A moment bootstrap for the t–J model on the decorated honeycomb lattice at n = 1/2

Spin-½ electrons move on an infinite two-dimensional lattice with sites A, B, C, D and E in each cell, and the operators c are projected so that no site is doubly occupied. Each cell's bonds, with the far end's cell offset in brackets, are A–C, B–C, B–D, B–E, D–A(1,0), E–A(0,1). Coordination numbers are 3 for A and B, and 2 for C, D and E.

  H = Σ_bonds [−t T_ij + J(S_i·S_j − (1/4) n_i n_j)],

with T_ij = Σ_σ (c†_iσ c_jσ + h.c.), n_i = n_i↑ + n_i↓ and S_i the spin at i. Here t = 1 and J = 0.4. There are n = 1/2 electrons per site, or 5/2 per cell, and e is the ground-state energy per site. Which families of operators raise the lower bound on e most?

Bounds on e are rounded outwards (lower ones down, upper ones up), and a tiny safety margin can shift even round values. Gaps and percentages come from the rounded bounds.

For any operators O_a, the matrix ⟨O_a† O_b⟩ is positive semidefinite. The expectation values (moments) of a ground state averaged over the symmetries of H obey this. So the least energy of all symmetric moments that do, and that have the given density, is a lower bound, which a sum of squares certifies. Sites are named by position, so B10 is site B of cell (1,0). The equations of motion
  [c↑(A11), H] = −[c↑(D01) + c↑(E10) + c↑(C11)] − 0.1 [n(D01) + n(E10) + n(C11)] c↑(A11) + 0.2([S(D01) + S(E10) + S(C11)]·σ c(A11))↑ + 0.5 n(A11) [c↑(D01) + c↑(E10) + c↑(C11)] − (S(A11)·σ [c(D01) + c(E10) + c(C11)])↑,
  [c↑(C00), H] = −[c↑(A00) + c↑(B00)] − 0.1 [n(A00) + n(B00)] c↑(C00) + 0.2([S(A00) + S(B00)]·σ c(C00))↑ + 0.5 n(C00) [c↑(A00) + c↑(B00)] − (S(C00)·σ [c(A00) + c(B00)])↑
suggest which O to try, with σ the Pauli matrices.

Positive density matrices on single bonds, kept throughout, give e ≥ −1.2001. At that optimum the amplitudes g = ⟨c†_i↑ c_j↑⟩ around site A have Σg² = 3 × 0.250² ≈ 0.188, about at Pauli's limit ⟨n↑⟩(1 − ⟨n↑⟩) = 0.250 × 0.750 ≈ 0.188. Operators are taken from windows: those of radius 0 to 8, counted in bonds, around the site C00 hold 1, 3, 7, 11, …, 51 and 69 sites. Taking as O every c_i and c†_i in the largest window gives −0.9709. That optimum has Σg² = 3 × 0.1894² ≈ 0.108. The site is empty, spin up or spin down with probabilities 0.411, 0.2945 and 0.2945, and Cauchy–Schwarz limits Σg² to 0.411 × 0.2945 ≈ 0.121. With windows of radius 0, 1, 2, 3, 5 and 8 this bound is −1.2001, −1.2001, −1.0116, −0.9895, −0.9766 and −0.9709.

Upper bounds come from trial states. Uncorrelated sites, filled at random, have energy −0.03. A Fermi sea with one fixed spin direction on each site (a net spin of 0.25 per site) gives e ≤ −0.6542. Separate strips holding 23/24 of the bonds, in matrix-product states of bond dimension 120, give e ≤ −0.6902. A gap is the distance from a lower bound to −0.6902, relative to the energy −0.03 + 0.6902 = 0.6602 gained over the uncorrelated sites.

Each round now tries every remaining family and keeps the best. One-site operators fill the window of radius 5, and the others that of radius 4, which has 18 bonds. Here a pair i, j is a bond; a triple i, j, k is any three connected sites; l is two bonds from i; ñ_i = n_i − 2/3. Adjoints and all spin components are included. The 5-site ρ is the density matrix of the sites A00 B00 C00 D00 E00. A ground state also has ⟨[H, O]⟩ = 0, which is tried for number-conserving O of low degree whose equation needs no new moments. Each entry is the rise of the rounded lower bound, in percent of the distance 0.2807 from −0.9709 to the upper bound, and 0 stands for anything under 0.05.
family | new moments at first | round 1 | round 2 | round 3
{n_i, S_i, c†_i c_j} | 208 | 53.5 | 0.2 | 0.2
c_i c_j | 42 | 0 | 0 | 0
ñ_i c_j | 201 | 34.7 | 1.3 | 0.9
S_i c_j | 268 | 64.7 | kept | kept
S_i S_j | 61 | 0 | 0 | 0
ñ_i ñ_j c_k | 553 | 10.1 | 0.4 | 0.5
c_i c_l | 73 | 0 | 0 | 0
ñ_i c_l | 297 | 1.3 | 0.1 | 0.3
S_i c_l | 411 | 4.6 | 2.8 | 2.4
S_i S_l | 103 | 0 | 0 | 0
5-site ρ | 292 | 62.7 | 4.9 | kept
⟨[H, O]⟩ = 0 | 0 | no equations | no equations | 0
Most of what 5-site ρ offered in round 1 is also supplied by S_i c_j. Most of what {n_i, S_i, c†_i c_j} offered in round 1 is also supplied by S_i c_j.

In the ladder each row adds to those above it. The last columns are some uncertified means at one optimum. Sums and limits use their unrounded values.
added | moments | largest matrix | seconds for this solve alone | lower bound | gap | T_ij | S_i·S_j | n_i n_j | Σg² | its Cauchy–Schwarz limit
bonds only | 5 | 2 | <0.1 | −1.2001 | 77% | 1.000 | 0.000 | 0.000 | 0.188 | 0.125
c_i | 78 | 69 | 0.1 | −0.9709 | 43% | 0.757 | −0.097 | 0.129 | 0.108 | 0.121
S_i c_j | 346 | 105 | 0.8 | −0.7894 | 15% | 0.614 | −0.075 | 0.142 | 0.071 | 0.125
5-site ρ | 616 | 105 | 1 | −0.7756 | 13% | 0.603 | −0.066 | 0.170 | 0.068 | 0.125
S_i c_l | 1277 | 151 | 6 | −0.7688 | 12% | 0.597 | −0.066 | 0.173 | 0.067 | 0.125

From the bound −0.7688 after round 3, leaving out c_i costs 0.0246; S_i c_j costs 0.0210; 5-site ρ costs 0.0128; S_i c_l costs 0.0068.

The gap 0.0786 of the best bound splits among the terms of H by the difference of their uncertified means:
term | coefficient per site | mean in the bound | in the best trial state | part of the gap
T_ij | −1.2 | 0.5971 | 0.5318 | 0.0784
S_i·S_j | 0.48 | −0.0655 | −0.0608 | 0.0023
n_i n_j | −0.12 | 0.1731 | 0.1918 | −0.0022
These approximate parts add up to 0.0785.

Result: −0.7688 ≤ e ≤ −0.6902, a gap of 12%. The best mean-field energy found, −0.6542, is too high by 0.0360 to 0.1146.